Delsarte–Yudin bounds for 42 pure states on ℂP² with the Riesz repulsion 1/√r

N = 42 pure states of a system with 3 levels act as classical particles. Unit vectors x and y have the distance r = √(1 − |⟨x,y⟩|²). The energy E sums 1/√r over all 861 pairs, and E₀ is its minimum.

Bounds are rounded outwards (lower ones down, upper ones up). Gaps come from the printed bounds, and shares of the gap are rounded so that they add up.

With t = |⟨x,y⟩|², a pair has f(t) = 1/(1 − t)^(1/4). The zonal polynomials of ℂP² are P₁ = (3t − 1)/2, P₂ = (10t² − 8t + 1)/3, P₃ = (35t³ − 45t² + 15t − 1)/4, P₄ = (126t⁴ − 224t³ + 126t² − 24t + 1)/5, P₅ = (462t⁵ − 1050t⁴ + 840t³ − 280t² + 35t − 1)/6, … By the addition theorem, each structure factor S_k = 1 + (1/21) Σ_pairs P_k(t) is a sum of squares. For h = Σ c_k P_k,
E = 882 c₀ − 21 h(1) + Σ_pairs (f − h) + 21 Σ_(k≥1) c_k S_k,
so E₀ ≥ 882 c₀ − 21 h(1) if h ≤ f and c₁, c₂, … ≥ 0.

Where should h touch f? The uniform moments are ⟨t^j⟩ = 1/3, 1/6, 1/10, 1/15, 1/21, … If S₁ to S_m vanished, a particle's 41 partners would have Σ t^j = 42⟨t^j⟩ − 1 = 13, 6, 16/5, 9/5, 1, … up to j = m. Rule m, the Gauss or Radau quadrature for these sums, puts w partners at each root t of a polynomial. As f's derivatives are nonnegative, its Hermite interpolant there is an h ≤ f. Each has c_k ≥ 0, and proves E₀ ≥ 21 Σ w f. The last column is the rule's own 1 + Σ w P_(m+1)(t), which no real configuration can make negative. All entries are calculated from the unrounded t and w.
m | polynomial | t (w) | f(t) | lower bound | S_(m+1)
1 | 41t − 13 | 0.317 (41) | 1.100 | 947.1 | −6.3
2 | t(13t − 6) | 0 (12.83), 6/13 (28.17) | 1.000, 1.167 | 960.00 | −3.8
3 | 55t² − 38t + 4 | 0.130 (23.19), 0.561 (17.81) | 1.035, 1.229 | 963.732 | −0.64
4 | t(20t² − 15t + 2) | 0 (3.5), 0.173 (21.39), 0.577 (16.11) | 1.000, 1.049, 1.240 | 964.003 | 2.3
At m = 5, 35t³ + 15t² − 25t + 3 has a root outside (0, 1). Rule 4 has S₆ = 2.3, S₇ = −1.2, S₈ = 1.6, S₉ = 1.1, S₁₀ = 1.3.

For an explicit h of degree 4, round the nodes to 0, 0.17, 0.17, 0.58, 0.58 (doubled where h is tangent). Calculated unrounded and shown to 6 decimals, f's divided differences are
order 0: 1, 1.047684, 1.047684, 1.242189, 1.242189
order 1: 0.280496, 0.315568, 0.474401, 0.739398
order 2: 0.206301, 0.3874, 0.646334
order 3: 0.31224, 0.631546
order 4: 0.550528
h = 1 + 0.280496t + 0.206301t(t − 0.17) + 0.31224t(t − 0.17)² + 0.550528t(t − 0.17)²(t − 0.58)
= 1 + 0.245221t + 0.224614t² − 0.194247t³ + 0.550528t⁴
= 1.136453 + 0.373356 P₁ + 0.204807 P₂ + 0.089654 P₃ + 0.021846 P₄.
Here f − h = t(t − 0.17)²(t − 0.58)² f⁽⁵⁾(ξ)/120 ≥ 0, h(1) = 1.82612 and E₀ ≥ 964.00.

Rule 4 violates S₇ ≥ 0. Linear programs go further, with h ≤ f proved in interval arithmetic.
degree | k > 4 held at S_k ≈ 0 | nearest shells t (w) with w ≥ 0.01, uncertified | lower bound | next S_k ≤ −0.002 (k ≤ 18) | seconds
7 | 7 | 0.055 (8.48), 0.205 (16.84), 0.58 (15.68) | 964.029 | – | 0.05

The best of 1000 numerical descents has, numerically, 42 inequivalent sites, with t from 0.003 to 0.660. Its verified energy gives 964.029 ≤ E₀ ≤ 964.170. Random positions average 984.00, so the correlation energy (the amount that the upper bound saves) is 19.83. Relative to the correlation energy, the gap is 86% at degree 1, 21% at 2, 2.2% at 3, 0.84% at 4 and 0.71% at 7.

Of the remaining gap of 0.141, Σ (f − h) supplies 49.4% (all shares are uncertified, and from unrounded values). Here the trial's pairs are assigned to the relaxed optimum's nearest shell in t:
r | partners, relaxed | partners, trial | share of gap
0.648 | 15.7 | 16.29 | 40.8%
0.892 | 16.8 | 14.14 | 7.0%
0.972 | 8.48 | 10.57 | 1.6%
The S_k supply 50.6%. Forbidding P_k at degree 7 adds the last column to the relative gap. A 0 means zero within the solvers' tolerance.
k | c_k | relaxed S_k | trial S_k | share of gap | loss
1 | 0.374 | 0 | 4.6×10⁻⁶ | under 0.1% | 423%
2 | 0.205 | 0 | 0.00053 | 1.7% | 72%
3 | 0.0903 | 0 | 0.0065 | 8.8% | 19%
4 | 0.0226 | 0 | 0.091 | 30.9% | 1.1%
5 | 0 | 2.5 | 2.6 | 0% | 0
6 | 0 | 1.7 | 1.1 | 0% | 0
7 | 0.00144 | 0 | 0.42 | 9.2% | 0.13%

No slack term can exceed the gap, so a ground state has every r ≥ 0.32 (by interval bounds on the last f − h; the trial's least is 0.583) and S₁ ≤ 0.141/(21c₁) ≤ 0.018.